Order of two Bloch levels at k = (1/2, 1/2, 0) in a body-centred tetragonal lattice with space group I4̄c2

A particle in the infinite continuum has H = −∇² + V, with

V = −C₁ + 0.4 C₂ − 0.4 C₃
C₁ = cos x cos y
C₂ = cos 2x sin 2z − cos 2y sin 2z
C₃ = sin 2x sin y sin z + sin x sin 2y sin z

The coordinates are the phases bᵢ·r of the conventional cell's reciprocal basis, so ∇² = ∂x² + ∂y² + 0.25∂z², with energies in units of ħ²b₁²/2m. Reciprocal vectors G = (h, j, l) have integer entries with h + j + l even, and |G|² = h² + j² + 0.25l².

At Bloch vector k = (1/2, 1/2, 0), sector A is even under (x, y, z) → (−x, −y, z) and (−y, −x, −z + π). Sector B is odd under (−x, −y, z) and (−y, −x, −z + π). Bound their lowest levels, E_A and E_B, and Δ = E_B − E_A.

Bounds are rounded outwards (lower ones down, upper ones up), and each term in a sum's upper bound is rounded up. Percentages, and bounds on Δ for this V, come from the printed numbers.

Term by term V ≥ −(1×1 + 0.4×2 + 0.4×2) = −2.6, and subdividing the cell proves V ≥ v = −1.24.

Sector A has symmetrized waves of kinetic energy 0.5, 0.75, 1.5, …, of which nine are needed.

function | kinetic energy t | mean square
f₁ = cos(x/2 + y/2) | 0.5 | 1/2
f₂ = cos(3x/2 − y/2) + cos(x/2 − 3y/2) | 2.5 | 1
f₃ = cos(3x/2 + y/2) sin z + cos(x/2 + 3y/2) sin z | 2.75 | 1/2
f₄ = cos(3x/2 − y/2) sin 2z − cos(x/2 − 3y/2) sin 2z | 3.5 | 1/2
f₅ = cos(3x/2 + 3y/2) | 4.5 | 1/2
f₆ = cos(3x/2 − 3y/2) sin z | 4.75 | 1/4
f₇ = cos(5x/2 − y/2) sin z + cos(x/2 − 5y/2) sin z | 6.75 | 1/2
f₈ = cos(5x/2 + y/2) sin 2z − cos(x/2 + 5y/2) sin 2z | 7.5 | 1/2
f₉ = cos(5x/2 + 3y/2) sin z + cos(3x/2 + 5y/2) sin z | 8.75 | 1/2

C₁f₁ = (1/4) f₁ + (1/4) f₂ + (1/4) f₅
C₂f₁ = (1/2) f₄ + (1/2) f₈
C₃f₁ = −(1/4) f₃ + (1/2) f₆ + (1/4) f₇ − (1/4) f₉
Vf₁ = −0.25 f₁ − 0.25 f₂ + 0.1 f₃ + 0.2 f₄ − 0.25 f₅ − 0.2 f₆ − 0.1 f₇ + 0.2 f₈ + 0.1 f₉

So f₁ has energy θ = 0.5 − 0.25 = 0.25, and squared couplings (after normalization) w₂ = 0.25²×2 = 0.125, w₃ = 0.1² = 0.01, w₄ = 0.2² = 0.04, w₅ = 0.25² = 0.0625, w₆ = 0.2²/2 = 0.02, w₇ = 0.1² = 0.01, w₈ = 0.2² = 0.04 and w₉ = 0.1² = 0.01. Orthogonal to f₁, H ≥ t + v ≥ 0.75 − 1.24 = −0.49. By the Schur complement, any E below −0.49 with Σ w/(t + v − E) ≤ θ − E is a lower bound. At E = −0.5 the sum is 0.125/1.76 + 0.01/2.01 + 0.04/2.76 + 0.0625/3.76 + 0.02/4.01 + 0.01/6.01 + 0.04/6.76 + 0.01/8.01 ≤ 0.072 + 0.005 + 0.015 + 0.017 + 0.005 + 0.002 + 0.006 + 0.002 = 0.124, and θ − E = 0.75, so E_A ≥ −0.5. Temple's inequality gives nothing from f₁, since −0.49, the bound on the sector's second level, doesn't exceed θ. V averages −0.25 in f₂, so f₁ + u f₂ has energy (0.25 − u + 4.5 u²)/(1 + 2 u²), and u = 0.12 gives E_A ≤ 0.19.

Sector B starts at t = 0.5, 0.75, 1.5, …, of which eight are needed.

function | t | mean square
g₁ = sin(x/2 + y/2) | 0.5 | 1/2
g₂ = sin(3x/2 − y/2) − sin(x/2 − 3y/2) | 2.5 | 1
g₃ = sin(3x/2 + y/2) sin z + sin(x/2 + 3y/2) sin z | 2.75 | 1/2
g₄ = sin(3x/2 − y/2) sin 2z + sin(x/2 − 3y/2) sin 2z | 3.5 | 1/2
g₅ = sin(3x/2 + 3y/2) | 4.5 | 1/2
g₆ = sin(5x/2 − y/2) sin z − sin(x/2 − 5y/2) sin z | 6.75 | 1/2
g₇ = sin(5x/2 + y/2) sin 2z − sin(x/2 + 5y/2) sin 2z | 7.5 | 1/2
g₈ = sin(5x/2 + 3y/2) sin z + sin(3x/2 + 5y/2) sin z | 8.75 | 1/2

C₁g₁ = −(1/4) g₁ + (1/4) g₂ + (1/4) g₅
C₂g₁ = −(1/2) g₄ + (1/2) g₇
C₃g₁ = (1/4) g₃ + (1/4) g₆ − (1/4) g₈
Vg₁ = 0.25 g₁ − 0.25 g₂ − 0.1 g₃ − 0.2 g₄ − 0.25 g₅ − 0.1 g₆ + 0.2 g₇ + 0.1 g₈

Here θ = 0.5 + 0.25 = 0.75, and w₂ = 0.25²×2 = 0.125, w₃ = 0.1² = 0.01, w₄ = 0.2² = 0.04, w₅ = 0.25² = 0.0625, w₆ = 0.1² = 0.01, w₇ = 0.2² = 0.04 and w₈ = 0.1² = 0.01. E must stay below 0.75 − 1.24 = −0.49. At E = −0.5 the sum is 0.125/1.76 + 0.01/2.01 + 0.04/2.76 + 0.0625/3.76 + 0.01/6.01 + 0.04/6.76 + 0.01/8.01 ≤ 0.072 + 0.005 + 0.015 + 0.017 + 0.002 + 0.006 + 0.002 = 0.119, and θ − E = 1.25, so E_B ≥ −0.5. Temple fails, as −0.49 ≤ θ. V averages 0.25 in g₂, so g₁ + u g₂ has energy (0.75 − u + 5.5 u²)/(1 + 2 u²), and u = 0.12 gives E_B ≤ 0.69.

So far −0.69 ≤ Δ ≤ 1.19, which leaves the order open. Now let P project on a sector's n functions of least kinetic energy, listed above or not. Ritz's upper bound ignores the rest. Schur's lower bound keeps the couplings to them, but lowers V to −1.24 among them. Aronszajn's lowers W = V + 1.24 ≥ 0 to WP(PWP)⁻¹PW, and also bounds the second level, which Temple's inequality needs.

sector | n | Ritz (upper) | Schur | Aronszajn | Temple | (upper − best lower)/splitting | time
A | 1 | 0.25 | −0.50 | −0.50 | no bound | 153% | 4 ms
A | 3 | 0.25 | 0.08 | 0.10 | −3.12 | 31% | 4 ms
A | 7 | 0.186 | 0.131 | 0.134 | −0.752 | 11% | 3 ms
A | 18 | 0.157 | 0.145 | 0.145 | −0.153 | 2.4% | 4 ms
A | 40 | 0.14753 | 0.14728 | 0.14729 | 0.13521 | 0.049% | 9 ms
A | 91 | 0.1473104 | 0.1473062 | 0.1473062 | 0.1469538 | 0.00086% | 21 ms
B | 1 | 0.75 | −0.50 | −0.50 | no bound | 255% | 4 ms
B | 3 | 0.75 | 0.51 | 0.54 | −6.61 | 43% | 4 ms
B | 7 | 0.681 | 0.621 | 0.624 | −0.156 | 12% | 4 ms
B | 18 | 0.648 | 0.636 | 0.636 | 0.388 | 2.4% | 6 ms
B | 40 | 0.63842 | 0.63820 | 0.63820 | 0.62824 | 0.045% | 9 ms
B | 91 | 0.6382281 | 0.6382239 | 0.6382239 | 0.6378962 | 0.00086% | 23 ms

Hence 0.4909135 ≤ Δ ≤ 0.4909219, and A is lower. Among all the levels at this k (uncertified), E_A is band 1 and E_B is band 4.

First-order perturbation theory gives Δ = 0.5. Second order gives 0.25 − 0.125/2 − 0.01/2.25 − 0.04/3 − 0.0625/4 − 0.02/4.25 − 0.01/6.25 − 0.04/7 − 0.01/8.25 ≈ 0.1409 for A, which is provably too low, by about 1.3% of |Δ|. For B it gives 0.75 − 0.125/2 − 0.01/2.25 − 0.04/3 − 0.0625/4 − 0.01/6.25 − 0.04/7 − 0.01/8.25 ≈ 0.6456, which is provably too high, by about 1.5% of |Δ|.

With λV in place of V, the two unrounded second-order sums predict Δ ≈ 0.5 λ + 0.004706 λ².

λ | predicted | certified Δ
−1 | −0.495 | [−0.485, −0.484]
0.25 | 0.125 | [0.125, 0.126]
0.5 | 0.251 | [0.249, 0.250]
1 | 0.505 | [0.490, 0.491]
2 | 1.02 | [0.907, 0.908]
4 | 2.08 | [1.35, 1.36]